Resonant atoms and molecules on the star lattice at filling 1

Each site of the infinite star lattice (the 3.12.12 tiling, whose triangles are joined by link bonds) holds any number of atoms a and molecules b, with n = n_a + 2n_b. A site has 2 triangle bonds and 1 link bond.
H = −Σ_triangle K_ij − ¼ Σ_link K_ij + Σ u_i, with K_ij = a_i†a_j + ½b_i†b_j + h.c. and u = 4n(n − 1) + 4n_b − 2(b†a² + h.c.).
Bound e, the lowest energy per site at mean density ⟨n⟩ = 1.

Bounds and percentage ranges are rounded outwards (lower ends down, upper ends up). Gaps and other percentages come from the printed numbers.

Anderson's bound writes H as a sum of overlapping cluster Hamiltonians h, each at least its lowest level. A chemical potential handles the density: replacing u by v = u − 0.2n shifts e by −0.2. Each h conserves N = Σ n, so small N can be diagonalized (levels at or near the minimum are rounded down, to certified floors). For the tail of large N, h is bounded by a sum of one-site floors, since ±K_ij ≤ n_i + n_j, and b†a² + h.c. ≤ 4n_b + ¼n_a(n_a − 1) gives u ≥ −(11/2)n + (7/2)n².
A triangle bond has h = −K₁₂ + (4/9)(v₁ + v₂). On |b, 0⟩, |a, a⟩, |a², 0⟩ (symmetrized) it is [419/90, 0, −(8/9)√2; 0, −8/45, −2; −(8/9)√2, −2, 152/45]. For N = 0…4 the lowest levels are 0, −1.089, −1.1239, 0.571, 3.668. For whole n the floor is (14/9)n² − (53/15)n ≥ 5n − 11.6 on each end, so h ≥ 5N − 23.2, which is at least 1.8 from N = 5 on.
A link bond has 1/4 times the h of a triangle bond.
So e ≥ 0.2 − 1.1239 + 1/2 × (−0.281) ≥ −1.065.

For the star of bonds around a site, let h be 0.66u − 1.72n at the centre, plus the mean of 0.33u − 0.61n − K over its 2 triangle neighbours, plus 0.01u + 0.05n − 0.125K for its link neighbour. For N = 0…6 the lowest levels are 0, −2.019, −2.68, −3.0234, −3.019, −2.943, −2.798, and none is below −2.588 from there to N = 17. For whole n the floor is 2.31n² − 6.475n ≥ 0.7n − 5.11 on the centre, 0.5775n² − 1.7125n ≥ 0.7n − 2.515 on each of 2 tips and 0.035n² − 0.13n ≥ 0.7n − 4.92 on one tip, so h ≥ 0.7N − 15.06, which is at least −2.46 from N = 18 on. The stars add up to H with u replaced by u − 2.28n, so e ≥ 2.28 − 3.0234 ≥ −0.744.

Trial states bound e from above. The best Gutzwiller product of one-site states that was found has probabilities P(0), P(1), … ≈ 0.132, 0.739, 0.126, 0.003, <0.001, … with |⟨a⟩| = 0.76 and |⟨b⟩| = 0.05. From its unrounded amplitudes, on-site energy 0.9318 and hopping −1.3126 give e ≤ −0.380. Products of clusters of 2 sites, holding 1/3 of the triangle bonds and 1/3 of the link bonds, give −0.428. Those of 3 sites, holding all the triangle bonds, give −0.658.

In the table, a cluster's bonds first have equal weights within a class, each with its share of its ends. Then each u, n and bond gets its own weight. The chemical potential is optimized for every entry. Sectors up to the listed N (lower for a row's smaller clusters) are certified one by one, on symmetric states, which hold the lowest level by Perron–Frobenius. A double star is a bond and every bond that touches it. A star's rim is the bonds among its tips. 'With all neighbours' adds every adjacent site, and all bonds among them. An asterisk means that the tail's floor is reached, so a higher N could do better. Gaps from the reweighted bounds to −0.658 are relative to T = 1.27, the size of the hopping energy in the cluster product.
clusters | sites | N ≤ | states in the largest sector | e ≥ (equal) | e ≥ (reweighted) | gap | seconds
bonds | 2, 2 | 18 | 195 | −1.065 | −1.065 | 32% | 0.3
pairs of adjacent bonds of one class + link bonds | 3, 2 | 8 | 158 | −0.877 | −0.855 | 16% | 0.2
triangles + link bonds | 3, 2 | 8 | 60 | −0.851 | −0.851 | 15% | 0.08
stars | 4 | 21 | 63568 | −0.772 | −0.738* | 6.3% | 74
stars with their rims | 4 | 21 | 63568 | −0.755 | −0.730* | 5.7% | 70
double stars | 5, 6 | 15 | 69896 | −0.753* | −0.711* | 4.2% | 33
triangles with all neighbours | 6 | 15 | 78940 | −1.865* | −0.765* | 8.4% | 33
bonds with all neighbours | 5, 6 | 15 | 69896 | −0.738* | −0.709* | 4.0% | 22

For the bonds with all neighbours, leaving the weights of n, of u or of the bonds unoptimized gives −0.727, −0.730 or −0.734. With all weights free, also making equivalent sites agree on every P(n) up to n = 4 gives −0.707. Thus −0.707 ≤ e ≤ −0.658, and the Gutzwiller bound is too high by 21% to 26% of T.

With the hopping scaled by s, using reweighted triangles + link bonds:
s | e ≥ | Gutzwiller e ≤
1/4 | −0.052 | 0.000
1/2 | −0.218 | 0.000
3/4 | −0.493 | −0.102
5/4 | −1.264 | −0.741
3/2 | −1.714 | −1.147
2 | −2.680 | −2.041
As e is concave in s, the true hopping energy at s = 1 is at least (−2.68 + 0.658)/1 = −2.022 and at most (−0.658 + 0.218)/0.5 = −0.88.